Density-matrix bounds for H₂CAsH₂ as it twists about C–As, (7e, 6o)

The model geometry is Cs, with these bond lengths in Å: C–As 1.91; C–H1, C–H2 1.09; As–H3, As–H4 1.52. Angles: H1–C–As 120°, H3–As–C 97°. Dihedrals: H1–C–As–H3 52°, H2–C–As–H3 −146°. From there the two halves turn rigidly about C–As, until the dihedral H1–C–As–H3 is θ = 0°, 30°, 60°, 90°, 120°, 150° and 180°. At each point H is the Coulomb Hamiltonian of 7 electrons in the 6 natural orbitals of a doublet CASSCF/def2-SVP solution, with 18 inner orbitals kept full. This finite model is defined by its integrals in double precision, and its lower bounds say nothing about the continuum.

Orbitals at 60° (main atomic weights):
1: on As; As 4s 60%, As 4p 28%
2: σ(C–As, As–H4); As 4p 53%, C 2p 19%
3: σ(C–As, As–H4); As 4p 41%, H4 1s 29%
4: C 2p
5: σ*(C–As, As–H4); As 4p 55%, H4 1s 20%
6: σ*(C–As, As–H4); As 4p 35%, H4 1s 25%, As 4s 14%

E(θ) is H's lowest doublet eigenvalue, in millihartree (mEh) from −2274.022 hartree. The correlation energy will mean its depth below Φ, the high-spin determinant of these orbitals with most weight in that state. How do the lower bounds hold up along this path, and what do they prove about its shape?

Energy bounds are rounded outwards (lower ones down, upper ones up). The gaps and percentages that follow come from the printed numbers.

⟨H⟩ is linear in the one- and two-electron density matrices (the moments), so its minimum under conditions that every state obeys is a lower bound, here certified in interval arithmetic. The minimizing moments are called the optimum. With annihilators a, occupations n = a†a and their total N, ⟨B†B⟩ ≥ 0 for any linear combination B of monomials aa (D), a†a† (Q) or a†a (G). For aaa (T1) or a†aa (T2), the three-electron terms cancel in ⟨B†B + BB†⟩ ≥ 0. With S_z = S = 1/2, the sum rules are ⟨X(N↑ − 4)⟩ = ⟨X(N↓ − 3)⟩ = ⟨XS₊⟩ = 0 for X = 1 or a†a.

Full CI gives the trial state Ψ, which is numerically exact, so the gaps below are the lower bounds' own slack.
θ | natural occupations | weight of Φ | correlation energy | E ≤
0° | 2.00 1.98 1.97 1.00 0.03 0.03 | 0.97 | 37.0 | −35.378
30° | 2.00 1.98 1.97 1.00 0.03 0.03 | 0.97 | 36.9 | −36.000
60° | 2.00 1.98 1.97 1.00 0.03 0.03 | 0.97 | 35.4 | −35.143
90° | 2.00 1.98 1.97 1.00 0.03 0.03 | 0.97 | 34.3 | −33.630
120° | 2.00 1.98 1.97 1.00 0.03 0.03 | 0.97 | 34.0 | −32.912
150° | 2.00 1.98 1.97 1.00 0.03 0.03 | 0.97 | 35.3 | −33.993
180° | 2.00 1.98 1.97 1.00 0.03 0.03 | 0.97 | 36.8 | −35.280

Lower bounds, with each gap as a share of the correlation energy:
θ | DQ | DQG | DQG+T1 | DQG+T1+T2
0° | −89.5 (146%) | −38.50 (8.4%) | −36.156 (2.1%) | −35.410 (0.086%)
30° | −88.8 (143%) | −39.03 (8.2%) | −36.747 (2.0%) | −36.030 (0.081%)
60° | −77.4 (119%) | −37.69 (7.2%) | −35.751 (1.7%) | −35.161 (0.051%)
90° | −66.8 (97%) | −35.79 (6.3%) | −34.181 (1.6%) | −33.639 (0.026%)
120° | −67.1 (101%) | −35.15 (6.6%) | −33.534 (1.8%) | −32.924 (0.035%)
150° | −78.3 (126%) | −36.65 (7.5%) | −34.664 (1.9%) | −34.014 (0.059%)
180° | −88.1 (144%) | −38.29 (8.2%) | −36.021 (2.0%) | −35.310 (0.082%)
mean seconds | 0.4 | 0.6 | 1.0 | 7.3

Next is the DQG optimum, uncertified. An eigenvalue is the least value of a condition's mean square over B with coefficients of norm 1 (– if above −10⁻⁵).
θ | DQG gap | largest difference from Ψ's occupations | T1 eigenvalue | T2 eigenvalue | gap closed by T1
0° | 3.122 | 0.0035 | −0.0031 | −0.0050 | 75%
30° | 3.03 | 0.0036 | −0.0032 | −0.0051 | 75%
60° | 2.547 | 0.0034 | −0.0032 | −0.0051 | 76%
90° | 2.16 | 0.0031 | −0.0027 | −0.0045 | 74%
120° | 2.238 | 0.0029 | −0.0025 | −0.0039 | 72%
150° | 2.657 | 0.0031 | −0.0028 | −0.0044 | 75%
180° | 3.01 | 0.0035 | −0.0030 | −0.0047 | 75%

At 0°, where the DQG gap is largest in mEh, Ψ has the leading weights |222100⟩ 0.968, |211111⟩ 0.0079, |220120⟩ 0.0048 (digits are occupations of that point's natural orbitals, in order). The DQG optimum violates T1, for example on orbitals 1 [on As], 2, 3 [σ(C–As, As–H4)] and 5, 6 [σ*(C–As, As–H4)]. Take B₁ = a₆↓a₂↓a₁↓ and B₂ = a₅↓a₃↓a₁↓ (braces are anticommutators).
rounded mean of | Ψ | DQG
{B₁†, B₁} = n₁↓n₂↓n₆↓ + (1−n₁↓)(1−n₂↓)(1−n₆↓) = 1 − n₁↓ − n₂↓ − n₆↓ + n₁↓n₂↓ + n₁↓n₆↓ + n₂↓n₆↓ | 0.0053 | 0.0035
{B₂†, B₂} = n₁↓n₃↓n₅↓ + (1−n₁↓)(1−n₃↓)(1−n₅↓) | 0.0044 | 0.0023
{B₁†, B₂} = [n₁↓ + (1−n₁↓)]a†₂↓a†₆↓a₅↓a₃↓ = a†₂↓a†₆↓a₅↓a₃↓ | −0.0046 | −0.0037
In the last column the cross term's size exceeds the Cauchy–Schwarz limit √(0.0035×0.0023) = 0.0028. For B = B₁ + B₂, ⟨B†B + BB†⟩ = 0.0035 + 0.0023 − 2×0.0037 = −0.0016, against 0.0005 in Ψ. Alone, this 2×2 block gives E ≥ −38.46, closing 1.3% of the gap.

That optimum also violates T2, for example on orbitals 2, 3 [σ(C–As, As–H4)], 4 [C 2p] and 5, 6 [σ*(C–As, As–H4)]. Take B₁ = a†₃↑a₆↓a₄↓, B₂ = a†₂↑a₅↓a₄↓, B₃ = a†₆↑a₄↓a₃↓ and B₄ = a†₅↑a₄↓a₂↓.
rounded mean of | Ψ | DQG
{B₁†, B₁} = (1−n₃↑)n₄↓n₆↓ + n₃↑(1−n₄↓)(1−n₆↓) = n₃↑ − n₃↑n₄↓ − n₃↑n₆↓ + n₄↓n₆↓ | 0.97428 | 0.97461
{B₂†, B₂} = (1−n₂↑)n₄↓n₅↓ + n₂↑(1−n₄↓)(1−n₅↓) | 0.97395 | 0.97279
{B₃†, B₃} = n₃↓n₄↓(1−n₆↑) + (1−n₃↓)(1−n₄↓)n₆↑ | 0.00552 | 0.00536
{B₄†, B₄} = n₂↓n₄↓(1−n₅↑) + (1−n₂↓)(1−n₄↓)n₅↑ | 0.00525 | 0.00395
{B₁†, B₂} = −[n₄↓ + (1−n₄↓)]a†₂↑a†₆↓a₅↓a₃↑ = −a†₂↑a†₆↓a₅↓a₃↑ | 0.00397 | 0.00304
{B₁†, B₃} = [n₄↓ + (1−n₄↓)]a†₆↑a†₆↓a₃↓a₃↑ = a†₆↑a†₆↓a₃↓a₃↑ | −0.04815 | −0.04991
{B₁†, B₄} = −[n₄↓ + (1−n₄↓)]a†₅↑a†₆↓a₃↑a₂↓ = −a†₅↑a†₆↓a₃↑a₂↓ | −0.04313 | −0.04725
{B₂†, B₃} = −[n₄↓ + (1−n₄↓)]a†₅↓a†₆↑a₃↓a₂↑ = −a†₅↓a†₆↑a₃↓a₂↑ | −0.04419 | −0.04249
{B₂†, B₄} = [n₄↓ + (1−n₄↓)]a†₅↑a†₅↓a₂↓a₂↑ = a†₅↑a†₅↓a₂↓a₂↑ | −0.03919 | −0.03347
{B₃†, B₄} = −[n₄↓ + (1−n₄↓)]a†₃↓a†₅↑a₆↑a₂↓ = −a†₃↓a†₅↑a₆↑a₂↓ | 0.00412 | 0.00256
For B = B₁ + B₂ + 10B₃ + 12B₄, the last column gives ⟨B†B + BB†⟩ = 0.97461 + 0.97279 + 100×0.00536 + 144×0.00395 + 2×0.00304 − 20×0.04991 − 24×0.04725 − 20×0.04249 − 24×0.03347 + 240×0.00256 = −0.11260, against 0.43049 in Ψ. Alone, this 4×4 block gains next to nothing.

At 60°, Ψ has the leading weights |222100⟩ 0.970, |211111⟩ 0.0094, |220120⟩ 0.0045. The DQG optimum violates T1, for example on orbitals 1 [on As], 2, 3 [σ(C–As, As–H4)] and 5, 6 [σ*(C–As, As–H4)]. Take B₁ = a₆↓a₂↓a₁↓ and B₂ = a₅↓a₃↓a₁↓.
rounded mean of | Ψ | DQG
{B₁†, B₁} = n₁↓n₂↓n₆↓ + (1−n₁↓)(1−n₂↓)(1−n₆↓) = 1 − n₁↓ − n₂↓ − n₆↓ + n₁↓n₂↓ + n₁↓n₆↓ + n₂↓n₆↓ | 0.0060 | 0.0043
{B₂†, B₂} = n₁↓n₃↓n₅↓ + (1−n₁↓)(1−n₃↓)(1−n₅↓) | 0.0049 | 0.0028
{B₁†, B₂} = [n₁↓ + (1−n₁↓)]a†₂↓a†₆↓a₅↓a₃↓ = a†₂↓a†₆↓a₅↓a₃↓ | 0.0052 | 0.0040
In the last column the cross term's size exceeds the Cauchy–Schwarz limit √(0.0043×0.0028) = 0.0035. For B = B₁ − B₂, ⟨B†B + BB†⟩ = 0.0043 + 0.0028 − 2×0.0040 = −0.0009, against 0.0005 in Ψ. Alone, this 2×2 block gains next to nothing.

That optimum also violates T2, for example on orbitals 2, 3 [σ(C–As, As–H4)] and 5, 6 [σ*(C–As, As–H4)]. Take B₁ = a†₅↑a₆↓a₃↓ and B₂ = a†₆↑a₆↓a₂↓.
rounded mean of | Ψ | DQG
{B₁†, B₁} = n₃↓(1−n₅↑)n₆↓ + (1−n₃↓)n₅↑(1−n₆↓) = n₅↑ − n₃↓n₅↑ + n₃↓n₆↓ − n₅↑n₆↓ | 0.00910 | 0.00965
{B₂†, B₂} = n₂↓(1−n₆↑)n₆↓ + (1−n₂↓)n₆↑(1−n₆↓) | 0.00647 | 0.00485
{B₁†, B₂} = −[n₆↓ + (1−n₆↓)]a†₃↓a†₆↑a₅↑a₂↓ = −a†₃↓a†₆↑a₅↑a₂↓ | −0.00692 | −0.00712
In the last column the cross term's size exceeds the Cauchy–Schwarz limit √(0.00965×0.00485) = 0.00684. For B = 2B₁ + 3B₂, ⟨B†B + BB†⟩ = 4×0.00965 + 9×0.00485 − 12×0.00712 = −0.00319, against 0.01159 in Ψ. Alone, this 2×2 block gains next to nothing.

At 120°, Ψ has the leading weights |222100⟩ 0.971, |211111⟩ 0.0086, |220120⟩ 0.0052. The DQG optimum violates T1, for example on orbitals 1 [on As], 2, 3 [σ(C–As, As–H4)] and 5, 6 [σ*(C–As, As–H4)]. Take B₁ = a₆↓a₂↓a₁↓ and B₂ = a₅↓a₃↓a₁↓.
rounded mean of | Ψ | DQG
{B₁†, B₁} = n₁↓n₂↓n₆↓ + (1−n₁↓)(1−n₂↓)(1−n₆↓) = 1 − n₁↓ − n₂↓ − n₆↓ + n₁↓n₂↓ + n₁↓n₆↓ + n₂↓n₆↓ | 0.00527 | 0.00388
{B₂†, B₂} = n₁↓n₃↓n₅↓ + (1−n₁↓)(1−n₃↓)(1−n₅↓) | 0.00487 | 0.00314
{B₁†, B₂} = [n₁↓ + (1−n₁↓)]a†₂↓a†₆↓a₅↓a₃↓ = a†₂↓a†₆↓a₅↓a₃↓ | 0.00491 | 0.00388
In the last column the cross term's size exceeds the Cauchy–Schwarz limit √(0.00388×0.00314) = 0.00349. For B = B₁ − B₂, ⟨B†B + BB†⟩ = 0.00388 + 0.00314 − 2×0.00388 = −0.00074, against 0.00032 in Ψ. Alone, this 2×2 block gains next to nothing.

One point's lower bound and another's upper bound enclose E(120°) − E(30°), which the trial energies put at 3.088.
conditions | at least | at most | width over that
DQG | −35.15 − (−36.000) = 0.85 | −32.912 − (−39.03) = 6.118 | 171%
DQG+T1 | −33.534 − (−36.000) = 2.466 | −32.912 − (−36.747) = 3.835 | 44%
DQG+T1+T2 | −32.924 − (−36.000) = 3.076 | −32.912 − (−36.030) = 3.118 | 1.4%
DQG+T1+T2 proves that 30° is the lowest of these points in this orbital space, whereas DQG+T1 cannot rule out 0° or 180°.